The saturation field of the spin-1 Heisenberg J₂–J₃ chain

Each site n ∈ ℤ has a spin Sₙ of length 1 (ħ = 1), and

H = H₀ − h Sᶻ_total, with H₀ = Σₙ [Sₙ·Sₙ₊₂ − Sₙ·Sₙ₊₃].

Bracket h_sat, the least h at which the polarized state is a ground state.

Bounds are rounded outwards (lower ones down, upper ones up), sometimes with a tiny safety margin, but values after ≈ are rounded to the nearest.

The polarized state has ⟨H₀⟩ = 1 − 1 = 0 per site. A magnon (one spin lowered by a step) of momentum k costs h + T(k), with T(k) = 2 cos 2k − 2 cos 3k.

With u = cos k, h + T = h − 8u³ + 4u² + 6u − 2. This is h at k = 0 and h + 4 at k = π. Over all k, the largest root in h occurs at k ≈ 0.617π. Below it a magnon lowers the energy, so h_sat ≥ h₁ = (25 + 20√10)/27 ≈ 3.26835.

For each spin let ν = s − Sᶻ and β = S⁺/√(2s). Then, summing the quadratic form over sites, H = const + β†(h + T)β + V, with

V = Σₙ [νₙνₙ₊₂ − νₙνₙ₊₃ + h νₙ(νₙ − 1)/2].

Magnons attract through νₙνₙ₊₃, so h₁ might not suffice.

From above, H is the sum of the translates of

K = (1/2) (S₁·S₃ + S₂·S₄) − S₁·S₄ − h[(1/4) (Sᶻ₁ + Sᶻ₂ + Sᶻ₃ + Sᶻ₄)],

whose polarized state lies below all its states with 1, 2, 3 and 4 magnons beyond h ≈ 4.00000, 3.614, 3.134 and 2.646 respectively (no larger number needs more than the highest of these), so h_sat ≤ 4.00001. Adding to K the best terms that cancel between translates gives 3.26836.

So 3.26835 ≤ h_sat ≤ 3.26836, which is within 0.00001 of h₁. The upper bound comes from K with the best terms added, by a separate certificate that is not printed.

With coupling g on Sₙ·Sₙ₊₃, the cluster S₁…S₅ confirms each h₁ as h_sat to 0.00001:

g | h₁ | reached at
−0.25 | 98/27 ≈ 3.6296 | cos k = −1/6
−0.5 | (46 + 13√13)/27 ≈ 3.4397 | k ≈ 0.586π
−1.5 | (−8 + 85√85)/243 ≈ 3.1920 | k ≈ 0.631π
−2 | (−55 + 37√37)/54 ≈ 3.1493 | k ≈ 0.639π
−3 | 3.1032 | k ≈ 0.648π